TM gap above band 3 of a hexagonal photonic crystal of round holes, with plane group p31m

Light in the plane of an infinite crystal obeys −∇²E = (2πν)² εE, for the field perpendicular to the plane, where ν is 1 over the vacuum wavelength. The cell is spanned by two unit vectors 120° apart. With centres in fractional coordinates, ε = 1 in discs of radius 0.09 centred at (1/3, 2/3) and (2/3, 1/3); ε = 1 in discs of radius 0.19 centred at (0, 1/4), (1/4, 0) and (3/4, 3/4); and ε = 6 elsewhere. Bound max ν₃(k) and min ν₄(k) over the Brillouin zone.

Bounds, including that on |k|, are rounded outwards (lower ones down, upper ones up). So are the percentages that bound gap/midgap, which come from the printed bounds on ν.

Wave vectors are listed in the reciprocal basis, so exp(2πi G·r) is periodic for integers G = (h, j), and |G|² = (4/3)[h² + hj + j²]. The discs fill f = 2×π×0.09²/(√3/2) ≈ 0.05877 and 3×π×0.19²/(√3/2) ≈ 0.3929 of the cell. So ε has mean 3.742 and Fourier coefficients (−5) × Σ f F S, where F = 2J₁(x)/x at x = 2π|G| × radius, and S is the mean of exp(−2πi G·r) over the centres. These are the first few, with each entry calculated from unrounded values:

G | G² | x | F | S | coefficient
(1, 0) | 4/3 | 0.65, 1.38 | 0.948, 0.781 | −0.5, 0.333 | −0.372
(1, 1) | 4 | 1.13, 2.39 | 0.848, 0.438 | 1, −0.333 − 0.667i | 0.037 + 0.574i
(2, 0) | 16/3 | 1.31, 2.76 | 0.801, 0.307 | −0.5, −0.333 | 0.319
(2, 1) | 28/3 | 1.73, 3.65 | 0.671, 0.042 | −0.5, −0.333 − 0.667i | 0.126 + 0.054i
(3, 0) | 12 | 1.96, 4.14 | 0.591, −0.056 | 1, 0.333 | −0.137
(2, 2) | 16 | 2.26, 4.78 | 0.483, −0.123 | 1, −0.333 | −0.223
(3, 1) | 52/3 | 2.35, 4.97 | 0.450, −0.130 | −0.5, 0.333 | 0.151

Write [g] for a function's matrix in the kept plane waves. Ritz's method, with [ε], gives upper bounds. By Cauchy–Schwarz, multiplication by a positive g is at least the operator that is [1/g]⁻¹ on those waves and 0 on the rest. Apply that to g = c − ε, with a constant c > 6. The omitted waves then decouple and see ε = c. So replacing [ε] by c − [1/g]⁻¹ gives lower bounds, so long as each omitted wave has |k + G|² ≥ cν².

Symmetry and time reversal leave 1/12 of the zone, a triangle with corners Γ = (0, 0), M = (1/2, 0) and K = (1/3, 1/3). There |k| ≤ 0.667, so c = (least omitted |G| − 0.667)²/0.69², rounded down, serves up to ν = 0.69. Where a coarse search puts the edges:

waves | next G² | c | ν₃ at Γ | ν₄ at M | time
13 | 16/3 | 5.66 | ≤ 0.518, no lower bound | ≤ 0.561, no lower bound | 5 ms
43 | 52/3 | 25.6 | [0.5105, 0.5136] | [0.5399, 0.5493] | 40 ms
121 | 48 | 82.3 | [0.51279, 0.51322] | [0.5464, 0.5478] | 0.1 s
349 | 388/3 | 240 | [0.513084, 0.513175] | [0.54728, 0.54753] | 1.2 s

With 349 waves, the symmetry points and corners have:

k | vacuum ν² | ν₃ | ν₄
Γ | 0, 4/3 (×6) | [0.513, 0.514] | [0.552, 0.553]
M | 1/3 (×2), 1 (×2) | [0.472, 0.474] | [0.547, 0.548]
K | 4/9 (×3), 16/9 (×3) | [0.372, 0.374] | [0.648, 0.650]

The quadratic form is convex in k. So on a triangle, the top Ritz value in the centre's three lowest states is greatest at a corner, and bounds ν₃ from above. Five triangles give ν₃ ≤ 0.5252:

corners | its ν there
Γ, (1/8, 0), (1/12, 1/12) | 0.5252, 0.5075, 0.5044
(1/12, 1/12), (1/4, 0), (1/6, 1/6) | 0.5040, 0.4998, 0.4641
(1/8, 0), (1/4, 0), (1/12, 1/12) | 0.5072, 0.4927, 0.5042
(1/6, 1/6), M, K | 0.4627, 0.4964, 0.3764
(1/4, 0), M, (1/6, 1/6) | 0.4974, 0.4810, 0.4667

For ν₄, take the lower-bound form, replace it by its tangent in k at the centre, and add a large penalty, of rank three, on its own three lowest states there. The least eigenvalue is then at most ν₄², and concave in k, so it's least at a corner. Five triangles give ν₄ ≥ 0.5300:

corners | its ν there
Γ, (1/4, 0), (1/6, 1/6) | 0.5328, 0.5592, 0.5888
(1/6, 1/6), (1/3, 1/12), K | 0.5991, 0.5618, 0.6392
(1/4, 0), M, (1/6, 1/6) | 0.5578, 0.5300, 0.5942
(1/3, 1/12), (5/12, 1/6), K | 0.5593, 0.5936, 0.6437
(1/3, 1/12), M, (5/12, 1/6) | 0.5655, 0.5343, 0.5886

Now bisect the worst cell repeatedly, each half keeping its parent's bound if that is better.

triangles | max ν₃ ≤ | min ν₄ ≥ | gap/midgap ≥ | time
1 + 1 | 0.5805 | 0.5058 | not proved | 0.5 s
5 + 5 | 0.5252 | 0.5300 | 0.9% | 2.9 s
20 + 20 | 0.5132 | 0.5467 | 6.3% | 11 s
20 + 80 | 0.5132 | 0.5472 | 6.4% | 38 s

So 0.5132 < ν < 0.5472 has no TM mode. Conversely ν₃ ≥ 0.513084 at Γ and ν₄ ≤ 0.54753 at M, which encloses both edges and limits the ratio to 6.5%. Before rounding, the cutoff's uncertainty in those two levels makes up nearly all of the enclosures' combined width. Those two Ritz states hold 97% and 85% of their electric energy where ε = 6.

TE modes fill this gap: band 2 runs from below 0.373 at M to above 0.596 at Γ.

With 151 waves and other sizes:

radius | max ν₃ | min ν₄
0.075, 0.175 | [0.500, 0.502] | [0.513, 0.515]
0.085, 0.185 | [0.508, 0.509] | [0.534, 0.536]
0.095, 0.195 | [0.517, 0.519] | [0.559, 0.562]
0.105, 0.205 | [0.528, 0.530] | [0.588, 0.590]

Raising ε anywhere lowers every frequency, so 0.519 < ν < 0.534 stays free of TM modes even if each radius errs independently by up to 0.005.